Covering a molecule with small reduced density matrices: the π and unpaired electrons of the radical [CH]=C1OC1=C with its C2–C1–H6 angle at 145°

The radical C₄H₃O (SMILES [CH]=C1OC1=C, with its heavy atoms numbered from the left), with its C2–C1–H6 angle set to 145°. Bond lengths in Å: C1–C2 1.26; C4–C5 1.30. We keep 7 electrons in 6 atom-centred combinations of ROHF/6-31G orbitals of the doublet, and freeze the other 28. They are 1 = p(O), 2 = p(C1), 3 = p(C2), 4 = p(C4), 5 = p(C5), 6 = sp(C1).

H = Σ h_pq E_pq + ½ Σ (pq|rs)(E_pq E_rs − δ_qr E_ps), where E_pq = a_p†a_q + b_p†b_q, and a and b annihilate up and down electrons. Our bounds are for this finite model, defined by these rounded integrals, with h_pq = h_qp, (pq|rs) = (qp|rs) = (rs|pq) and all others zero. All energies are in millihartree.
h11 = −2538, h22 = −1943, h33 = −2242, h44 = −2123, h55 = −1592, h66 = −2028, h12 = 4, h13 = −97, h14 = −113, h15 = 9, h23 = −138, h24 = 17, h25 = −6, h34 = −110, h35 = 17, h45 = −131
(11|11) = 811, (11|22) = 198, (11|33) = 330, (11|44) = 338, (11|55) = 198, (11|66) = 226, (22|22) = 621, (22|33) = 347, (22|44) = 188, (22|55) = 133, (22|66) = 511, (33|33) = 660, (33|44) = 321, (33|55) = 187, (33|66) = 330, (44|44) = 657, (44|55) = 340, (44|66) = 207, (55|55) = 609, (55|66) = 142, (66|66) = 543
(13|13) = 2, (14|14) = 2, (16|16) = 2, (23|23) = 6, (26|26) = 35, (34|34) = 3, (36|36) = 2, (45|45) = 6, (46|46) = 3
(11|12) = 6, (11|13) = −4, (11|14) = −5, (11|15) = 7, (11|23) = −6, (11|24) = −1, (11|34) = 2, (11|35) = −1, (11|45) = −7, (22|12) = 5, (22|13) = −3, (22|23) = −10, (22|24) = 3, (22|25) = 1, (22|34) = −4, (22|35) = 1, (22|45) = −2, (33|13) = −1, (33|14) = 2, (33|23) = −12, (33|24) = −1, (33|34) = −4, (33|35) = 3, (33|45) = −6, (44|13) = 2, (44|14) = −1, (44|23) = −6, (44|24) = 4, (44|34) = −4, (44|35) = −1, (44|45) = −13, (55|14) = −4, (55|15) = 6, (55|23) = −2, (55|24) = 1, (55|25) = 1, (55|34) = −4, (55|35) = 2, (55|45) = −11, (66|12) = 4, (66|13) = −2, (66|23) = −10, (66|24) = 2, (66|25) = 1, (66|34) = −3, (66|35) = 1, (66|45) = −2
(12|23) = −1, (13|14) = 1, (15|45) = −1, (26|36) = −1

We want to raise a lower bound on the energy E of the lowest doublet by treating small clusters of orbitals exactly. Which clusters should they be, and how much does it matter that they agree where they overlap? The variational 2-RDM (two-electron reduced density matrix) lower bound, or bootstrap, is a semidefinite program. Its unknowns are the one- and two-body moments (expectation values), and it minimizes ⟨H⟩ under conditions that the true state meets. The moments that it finds, the minimizer, need not be those of any state. They can be taken real, and averaged over spin rotations and the changes of orbitals' signs that leave H unchanged. For an open shell, averaging over rotations makes the program smaller but the bound weaker. We start with the sum rules ⟨N⟩ = 7, ⟨E_pq N⟩ = 7⟨E_pq⟩ and ⟨S²⟩ = ¾, and with ⟨O†O⟩ ≥ 0 for every O that removes two electrons (the P condition), adds two (Q) or moves one (G). At each step we try several further conditions, and keep the cheapest that gains at least three quarters as much as the best.

For orbital 1, say, α1 = a1†a1, β1 = b1†b1, α1′ = 1 − α1, n1 = E11, m1 = 2 − n1, q1 = n1 − 1, S1 is its spin, and z1 and s1 project on zero and single occupation. A configuration lists the number of electrons in each orbital. The upper bound comes from a trial state, here the lowest doublet eigenvector, at −9477.279. Its main configurations, with their weights rounded down, are 211111 39.7%, 211021 10.2%, 220111 9.3%, 202111 8.3%, 211201 7.3%, 111211 3.4%. Numbers are computed in floating point unless they are called proved. Proved bounds are rounded outwards. Unproved energies and gains can be off by 1 in their last digit, as we round them so that they add up. Working uses the printed numbers, an expectation value given without working uses the unrounded moments, and a 0 may be a small number rounded.

Step 1. P, Q and G give −9480.877, which leaves a gap of 3.598. We show a few of the moments, rounded, in units of 10⁻⁴. We mostly pick ones that differ a lot from the trial state's, or that a test below depends on.
moment | meaning | trial state | minimizer
q3q6 | excess electrons in p(C2) times excess electrons in sp(C1) | 0 | 23
S2·S3 | spin correlation of p(C1) and p(C2) | −4628 | −4704
S2·S6 | spin correlation of p(C1) and sp(C1) | 608 | 917
S5·S6 | spin correlation of p(C5) and sp(C1) | −110 | −429
E41 | an electron from p(O) to p(C4) | 2604 | 2627
E43 | an electron from p(C2) to p(C4) | 2101 | 2179
E63² | a pair from p(C2) to sp(C1) | 0 | −27
Against the trial state, the minimizer changes the terms of H that move no electrons by −4.55. Among the others, it saves most on moving an electron from p(C2) to p(C4) (−1.93), then an electron from p(O) to p(C4) (−0.59).

Erdahl's T1 condition is ⟨O†O + OO†⟩ ≥ 0 for any sum O of products of three annihilators. The three-body terms cancel. T2 is like T1, but for products of a creator followed by two annihilators. The negative eigenvalues of the whole T1 matrix, over spin orbitals, add up to −1537 in those units, with most weight on products of the orbitals 236 (24%), 456 (14%), 556 (5%) and 345 (5%). Those of T2 add up to −6031, led by 2†26 (6%), 6†23 (6%), 2†23 (4%) and 5†56 (4%).

To find the numbered tests, we scan thousands of simple inequalities at the minimizer, and pick a few that it breaks, favouring short ones with a large estimated gain.

(1) An orbital that is empty or doubly occupied acts as a spin ½ (Anderson's pseudospin), which adding a pair flips. W = ¼[(n3 − 1)(n6 − 1) − (E36² + E63²)] is a product of the pseudospins of p(C2) and sp(C1). It is ¼ or −¾ if neither is singly occupied, and otherwise 0. So W ≤ ¼(1 − s6).
⟨¼(1 − s6) − W⟩ = ⟨¼ − ¼ s6 − ¼ q3q6 + ½ E63²⟩ = 2500 − ¼(9948) − ¼(23) + ½(−27) = −6.25, which is impossible. The trial state gives 0.

(2) This tests the amplitude for moving an electron from p(O) to p(C2) with the T1 operators u = a2a3b6, v = a1a2b6 and w = b2a3a6, writing (u,v) for ⟨u†v + vu†⟩.
(u,u) = ⟨α2α3β6 + α2′α3′β6′⟩ = ⟨¼ + ¼ q2q3 + ¼ q2q6 + ¼ q3q6 + ⅓ S2·S3 − ⅓ S2·S6 − ⅓ S3·S6⟩ = 2500 + ¼(−2755) + ¼(−41) + ¼(23) + ⅓(−4704) − ⅓(917) − ⅓(−653) ≈ 151
(v,v) = ⟨α1α2β6 + α1′α2′β6′⟩ = ⟨¼ + ¼ q2 + ¼ q6 − ¼ m1q2 − ¼ m1q6 + ¼ q2q6 + ⅓ S1·S2 − ⅓ S1·S6 − ⅓ S2·S6⟩ = 2500 + ¼(373) + ¼(50) − ¼(242) − ¼(40) + ¼(−41) + ⅓(−389) − ⅓(−82) − ⅓(917) = 2117
(w,w) = ⟨β2α3α6 + β2′α3′α6′⟩ = ⟨¼ + ¼ q2q3 + ¼ q2q6 + ¼ q3q6 − ⅓ S2·S3 − ⅓ S2·S6 + ⅓ S3·S6⟩ = 2500 + ¼(−2755) + ¼(−41) + ¼(23) − ⅓(−4704) − ⅓(917) + ⅓(−653) ≈ 2851
(u,v) = ⟨a3†a1 − a3†a1α2 − a3†a1β6⟩ = ⟨−⅙ E31q2 − ⅓ E31q6 + ⅙ E21E32 − ⅙ E61E36⟩ = −⅙(876) − ⅓(11) + ⅙(−3973) − ⅙(−1676) = −532.5
(u,w) = ⟨−a2†b6†b2a6⟩ = ⟨⅔ S2·S6⟩ = ⅔(917) ≈ 611
(v,w) = 0
For O = 4u + v − w, (O,O) = 16(151) + 2117 + 2851 + 8(−532.5) − 8(611) − 2(0) = −1764, which is impossible. The trial state gives 1451.

We can ask that a few orbitals have a positive reduced density matrix, with only the electron numbers and spins that the other orbitals can complete. Its higher moments are new unknowns, shared with any other condition on those orbitals.
A condition's cost is its number of Lagrange multipliers: one for an equation or inequality, and r(r + 1)/2 for each spin block with r rows, which makes 2034 for P, Q and G. Its least eigenvalue is that of its matrix at the current minimizer, in the moments' units, with a row for each distinct product of operators. Its gain is the rise in the bound when we add it and solve again. A density matrix has a row for each allowed state. Higher moments are chosen to make the least eigenvalue as large as possible, even where kept conditions share them.
We rank the small sets of orbitals by an estimate of their gain, and try the leading ones and a few others. Once we have kept two sets of four orbitals, we rank only sets of three, and try a set of four only if a test points to it or it was a runner-up in the last step.
condition | cost | least eigenvalue | gain
density matrix of {3,6} | 15 | −3.0 | 0.055
density matrix of {1,2,3} | 104 | −1.2 | 0.044
density matrix of {1,3,4} | 104 | −0.38 | 0.094
density matrix of {1,5,6} | 104 | −0.07 | 0.001
density matrix of {2,3,6} | 104 | −18 | 0.582
density matrix of {1,2,3,6} | 846 | −5.8 | 1.604
density matrix of {2,3,5,6} | 846 | −5.2 | 1.204
We keep the density matrix of {1,2,3,6}, and the gap falls to 1.994.

T2′ extends T2 by letting each of its two squares add its own single annihilators, on any of the same orbitals, to O. Braces limit O to some orbitals. Doublet or quartet limits O to that spin. An independent density matrix keeps its higher moments to itself, which matters only if it has two or more orbitals in common with another. Three-positivity is ⟨O†O⟩ ≥ 0 for every O with terms of degree one and three, with the three-body moments as new unknowns.
How much of that density matrix was needed? Each of these follows from it, and is tried in its place.
condition | cost | least eigenvalue | gain | part of its gain
T1 on {1,2,3,6} | 220 | −178 | 0.865 | 54%
quartet T2 on {1,2,3,6} | 300 | −50 | 0.127 | 8%
density matrices of {1,2,3}, {1,2,6}, {1,3,6} and {2,3,6} | 416 | −18 | 0.704 | 44%
independent density matrices of {1,2,3}, {1,2,6}, {1,3,6} and {2,3,6} | 416 | – | 0.643 | 40%
T2′ on {1,2,3,6} | 2928 | −232 | 1.236 | 77%
T1 on {1,2,3,6} plus T2′ on {1,2,3,6} | 3148 | – | 1.274 | 79%
three-positivity on {1,2,3,6} | 5732 | −147 | 1.513 | 94%

Step 2.
moment | meaning | trial state | minimizer
S3·S4 | spin correlation of p(C2) and p(C4) | −264 | −387
S4·S6 | spin correlation of p(C4) and sp(C1) | 89 | 259
S5·S6 | spin correlation of p(C5) and sp(C1) | −110 | −291
E42 | an electron from p(C1) to p(C4) | −372 | −417
E43 | an electron from p(C2) to p(C4) | 2101 | 2199

condition | cost | least eigenvalue | gain if independent | gain
density matrix of {1,3,4} | 104 | −0.41 | 0.117 | 0.118
density matrix of {2,3,4} | 104 | −1.0 | 0.038 | 0.065
density matrix of {3,4,5} | 104 | −0.97 | – | 0.106
density matrix of {4,5,6} | 104 | −2.2 | – | 0.013
density matrix of {1,3,4,5} | 846 | −0.61 | 0.709 | 0.721
density matrix of {2,3,4,5} | 846 | −1.3 | 0.896 | 0.913
density matrix of {2,3,5,6} | 846 | −1.0 | 0.180 | 0.202
We keep the density matrix of {2,3,4,5}, and the gap falls to 1.081.

Step 3.
moment | meaning | trial state | minimizer
S1·S5 | spin correlation of p(O) and p(C5) | −464 | −475
S3·S4 | spin correlation of p(C2) and p(C4) | −264 | −347
S4·S6 | spin correlation of p(C4) and sp(C1) | 89 | 166
S5·S6 | spin correlation of p(C5) and sp(C1) | −110 | −193
E43 | an electron from p(C2) to p(C4) | 2101 | 2156

The negative eigenvalues of T1 add up to −561, led by 456 (25%), 236 (20%), 256 (5%) and 556 (5%). Those of T2 add up to −1942, led by 6†45 (7%), 2†26 (5%), 4†46 (5%) and 6†23 (5%).

(3) An odd number of electrons in p(O), p(C2), p(C4) and p(C5) leaves a net spin. With Y = m1 − q3 − q4 − q5 and T = S1 + S3 + S4 + S5, Y + 2Tz is odd, so its square is at least 1, and averaging over rotations gives 3Y² + 4T² ≥ 3.
⟨Y²⟩ = ⟨3 + m1 + 2 z1 − s3 − s4 − s5 − 2 m1q3 − 2 m1q4 − 2 m1q5 + 2 q3q4 + 2 q3q5 + 2 q4q5⟩ = 3137
⟨T²⟩ = ⟨¾ s1 + ¾ s3 + ¾ s4 + ¾ s5 + 2 S1·S3 + 2 S1·S4 + 2 S1·S5 + 2 S3·S4 + 2 S3·S5 + 2 S4·S5⟩ = 5120
⟨3Y² + 4T² − 3⟩ = 3(3137) + 4(5120) − 30000 = −109, which is impossible. The trial state gives 13.2.

condition | cost | least eigenvalue | gain if independent | gain
density matrix of {1,2,4} | 104 | 0.01 | 0.000 | 0.001
density matrix of {1,2,5} | 104 | 0 | 0.000 | 0.001
density matrix of {1,3,4} | 104 | −0.40 | 0.117 | 0.147
density matrix of {1,3,5} | 104 | −0.23 | 0.044 | 0.080
density matrix of {1,3,4,5} | 846 | −0.24 | 0.425 | 0.477
We keep the density matrix of {1,3,4,5}, and the gap falls to 0.604.

In one more step we solve with 3 conditions, but find none that narrows the gap, so we stop.

These three additions cost 2538. Leaving out each addition in turn would lose 1.466, 0.669 and 0.477. For comparison, P, Q and G would leave 2.399 with the density matrices of all triples at a cost of 2080, or 0.987 with all of T1 at a cost of 2695, or 0.041 with all of T2′ at a cost of 30201.

For the member of the multiplet with Sz = S, which S₊ annihilates, instead of the average over rotations, P, Q and G alone would cost 5772 and leave an energy gap of 1.218.

For the conditions that we kept, the Lagrange multipliers write H as a constant plus terms with nonnegative expectation values (a sum-of-squares certificate, too long to print). Rounding them and the trial state, checking in exact arithmetic and rounding the result outwards proves −9477.884 ≤ E ≤ −9477.278.
Evaluating the certificate in the trial state shows where the remaining gap is, rounded so as to add up: 0.002 in P, 0.033 in Q, 0.270 in G, 0.177 in the density matrix of {1,2,3,6}, 0.089 in the density matrix of {2,3,4,5} and 0.033 in the density matrix of {1,3,4,5}.